Driven Jaynes–Cummings model: bounds on ⟨σz⟩

A doublet (σz = ±1, σ₊ = σ₋† = |↑⟩⟨↓|) couples to an untruncated oscillator a. In units of a's quantum,
H = a†a + 1.5σz + (aσ₊ + a†σ₋) + 0.5(σ₊ + σ₋).
Enclose ⟨σz⟩ in the lowest of the states that H connects to |0,↓⟩ (no quanta).

Bounds are rounded outwards (lower ones down, upper ones up), and pivots are rounded down. Widths come from the printed numbers.

aσ₊ annihilates |0,↓⟩, and σ₊ and a†σ₋ alternately generate |0,↓⟩, |0,↑⟩, |1,↓⟩, |1,↑⟩, |2,↓⟩, …. In this chain d(n) = ⟨n|H|n⟩ and β(n) = ⟨n−1|H|n⟩², counting sites from 0.
|j,↓⟩: d(2j) = j − 1.5, β(2j) = j.
|j,↑⟩: d(2j+1) = j + 1.5, β(2j+1) = 0.25.
Thus d = −1.5, 1.5, −0.5, 2.5, 0.5, 3.5, 1.5, 4.5, … and β = 0, 0.25, 1, 0.25, 2, 0.25, 3, 0.25, ….

The lowest state is a trial state for H + εσz, whose lowest level therefore obeys E(ε) ≤ E(0) + ε⟨σz⟩. So E(0) is needed from above, and E(±ε) from below. The state ψ = (200, −46, 45, −7, 5) has Σψ² = 44215 and Σdψ² = −60000 + 3174 − 1012.5 + 122.5 + 12.5 = −57703.5, and the links subtract 2(9200√0.25 + 2070√1 + 315√0.25 + 35√2) ≥ 13753.9, so ⟨H⟩ ≤ (−57703.5 − 13753.9)/44215 ≤ −1.6161. Its own value of σz, (−40000 + 2116 − 2025 + 49 − 25)/44215 ≈ −0.902, is no bound.

For ε = 0.05, d(2j) = j − 1.55 and d(2j+1) = j + 1.55. For any weight q > 0, a link can lower the energy by at most qψ(n)² + (β/q)ψ(n−1)², by a completed square. So H ≥ diag R, with R(n) = d(n) − q(n) − β(n+1)/q(n+1) and q(0) = 0. The weights q(2j) = 0.8j and q(2j+1) = 0.8 give
R(2j) = j − 1.55 − 0.8j − 0.3125 = 0.2j − 1.8625,
R(2j+1) = j + 1.55 − 0.8 − 1.25 = j − 0.5.
Beyond site 4, R(n) ≥ R(6) = −1.2625 ≥ x = −1.6617, so there the pivots of H − x, eliminated inwards by p(n) = d(n) − x − β(n+1)/p(n+1), are at least q(n). From q(5) = 0.8, rounding down:
p(4): 2.1117 − 0.25/0.8 → 1.7992
p(3): 4.2117 − 2/1.7992 → 3.1
p(2): 1.1117 − 0.25/3.1 → 1.031
p(1): 3.2117 − 1/1.031 → 2.2417
p(0): 0.1117 − 0.25/2.2417 → 0.0001
All are positive, so E(0.05) ≥ −1.6617.

For ε = −0.05, d(2j) = j − 1.45 and d(2j+1) = j + 1.45. The same q gives R(2j) = 0.2j − 1.7625 and R(2j+1) = j − 0.6. Beyond site 4, R(n) ≥ R(6) = −1.1625 ≥ x = −1.5717, and from q(5) = 0.8:
p(4): 2.1217 − 0.25/0.8 → 1.8092
p(3): 4.0217 − 2/1.8092 → 2.9162
p(2): 1.1217 − 0.25/2.9162 → 1.0359
p(1): 3.0217 − 1/1.0359 → 2.0563
p(0): 0.1217 − 0.25/2.0563 → 0.0001
So E(−0.05) ≥ −1.5717.

Hence ⟨σz⟩ ≥ (−1.6617 + 1.6161)/0.05 = −0.912 and ⟨σz⟩ ≤ (−1.6161 + 1.5717)/0.05 = −0.888. With more digits in the energies:
last site kept | ε | lower | upper | width/range of σz
2 | ±0.1 | −1.08 | −0.69 | 0.20
2 | ±0.01 | −2.69 | 0.93 | 1.8
2 | ±0.001 | −19.0 | 17.2 | 18
4 | ±0.1 | −0.910 | −0.889 | 0.011
4 | ±0.01 | −0.920 | −0.879 | 0.021
4 | ±0.001 | −1.10 | −0.70 | 0.20
9 | ±0.1 | −0.908 | −0.891 | 0.0085
9 | ±0.01 | −0.9009 | −0.8992 | 8.5e-4
9 | ±0.001 | −0.90012 | −0.89996 | 8.0e-5

The curvature −E″(0) ≈ 0.16 adds about 0.16|ε| to the width at small ε, while errors in the energies are divided by |ε|. From the row with last site 9 and ε = ±0.001, −0.90012 ≤ ⟨σz⟩ ≤ −0.89996.